Magnetization steps of spins 1/2 on a 14-site fragment of the body-centred cubic lattice

All 14 sites have spin s = 1/2. H = Σ J Sᵢ·Sⱼ over 24 bonds:
J = 1 on 1–3, 1–4, 2–3, 2–4, 3–5, 3–6, 3–7, 3–8, 4–7, 4–8, 4–9, 4–10, 5–11, 6–11, 7–11, 7–12, 8–11, 8–12, 9–12, 10–12, 11–13, 11–14, 12–13, 12–14
Bound the lowest energy E(S) of each total spin. With M the total Sᶻ, which M are provably the ground state's in H − hM?

Bounds on E(S) are rounded outwards (lower ones down, upper ones up), and the largest ε is rounded up. Gaps, steps and percentages come from the printed numbers.

The polarized state has E(7) = 24×0.25 = 6. A magnon Σ uᵢS⁻ᵢ lowers this by ε if εuᵢ = Σⱼ J sⱼ(uᵢ − uⱼ). Here Σⱼ J sⱼ is 1 on {1,2,5,6,9,10,13,14}, 3 on {3,4,11,12} and 2 on {7,8}, which leads to ε(ε − 1)⁵(ε − 2)(ε − 3)(ε² − 4ε + 2)²(ε² − 6ε + 7) = 0. The largest ε is the top root of ε² − 6ε + 7, just under 4.4143. Magnons are bosons whose hard cores and SᶻSᶻ repulsion (J > 0) only raise the energy, so E(7 − k) ≥ 6 − 4.4143k, and ε is the saturation field.

For S = 4, split H − 3.2M into solvable pieces and their symmetry images, whose minima add up to a lower bound. S(A) sums the spins on the sites A, and a ⊗ b → c gives the sizes of two spins and of their sum. M′ is a piece's own M:
  0.2 S₃·S(1,2,5) − 0.4M′ is least at 1/2 ⊗ 3/2 → 1: 0.2×(−1.25) − 0.4×1 = −0.65 [16 images]
  0.4 S(3,4)·S(1,2,7,8) − 0.8M′ is least at 1 ⊗ 2 → 1: 0.4×(−3) − 0.8×1 = −2; likewise S(3,11)·S(5,6,7,8), S(4,12)·S(7,8,9,10) and S(11,12)·S(7,8,13,14)
  0.2 S(7,8)·S(3,4,11,12) is least at 1 ⊗ 2 → 1: 0.2×(−3) = −0.6
Bonds in several pieces get their full J: 0.4 + 3×0.2 = 1 on 1–3; 2×0.4 + 0.2 = 1 on 3–7 (and bonds equivalent by symmetry). The pieces' fields total 0.8 + 6×0.4 = 3.2 on 1, 2, 5, 6, 9, 10, 13, 14; 2×0.8 + 4×0.4 = 3.2 on 3, 4, 11, 12; 4×0.8 = 3.2 on 7, 8. The sum is −16×0.65 − 4×2 − 0.6 = −19, so at M = S, E(S) ≥ −19 + 3.2S.

A moment bound minimizes ⟨H⟩ requiring only ⟨O†O⟩ ≥ 0 for spin polynomials O of a given degree (at degree 3, scalars and vectors on connected sites), and that S² acts as S(S+1) in the moments used. From degree 2 it also uses two facts about a sector's lowest state: ⟨[H, Sᵢ·Sⱼ×Sₖ]⟩ = 0, and ⟨[O, [H, O]]⟩ ≥ 0 for O = Σ c Sᵢ·Sⱼ. At S = 4 the sizes are 10 (<0.1 s), 119 (0.2 s) and 382 (0.5 s) moments. Certified bounds on E(S), with the pieces retuned for each S:
S | multiplets | magnons ≥ | pieces ≥ | degree 1 ≥ | degree 2 ≥ | degree 3 ≥ | trial ≤
6 | 13 | 1.585 | 1.529 | −13.655 | 1.585 | 1.585 | 1.586
5 | 77 | −2.829 | −2.806 | −17.134 | −2.181 | −2.147 | −2.144
4 | 273 | −7.243 | −6.200 | −17.081 | −5.345 | −5.292 | −5.282
3 | 637 | −11.658 | −8.000 | −15.795 | −7.853 | −7.845 | −7.842
2 | 1001 | −16.072 | −8.000 | −14.492 | −7.217 | −7.163 | −7.108
1 | 1001 | −20.486 | −8.000 | −13.151 | −6.627 | −6.538 | −6.463
0 | 429 | −24.901 | −8.000 | −11.292 | −5.998 | −5.861 | −5.765

Relative to the spectrum's width, about 6 + 7.842 = 13.842, the worst gaps to the trial energies are 138% for magnons (at S = 0), 16% for pieces (at S = 0), 110% for degree 1 (at S = 6), 1.7% for degree 2 (at S = 0) and 0.69% for degree 3 (at S = 0).

M = S is lowest wherever its trial energy − hS is below the lower bound − hS′ of every other spin S′. That proves these steps below saturation:
  M = 3 between h = 0 and −5.292 + 7.842 = 2.55
  M = 4 between h = −5.282 + 7.845 = 2.563 and −2.147 + 5.282 = 3.135
  M = 5 between h = −2.144 + 5.292 = 3.148 and 1.585 + 2.144 = 3.729
  M = 6 between h = 1.586 + 2.147 = 3.733 and 6 − 1.586 = 4.414
The widest of these, at 3/7 of the full M, spans 58% of the saturation field. With the upper and lower bounds swapped, the same test shows that S = 0, 1 and 2 are never lowest at any h ≥ 0. The graph is bipartite, so Lieb–Mattis gives S = 3 at h = 0 without any numerics.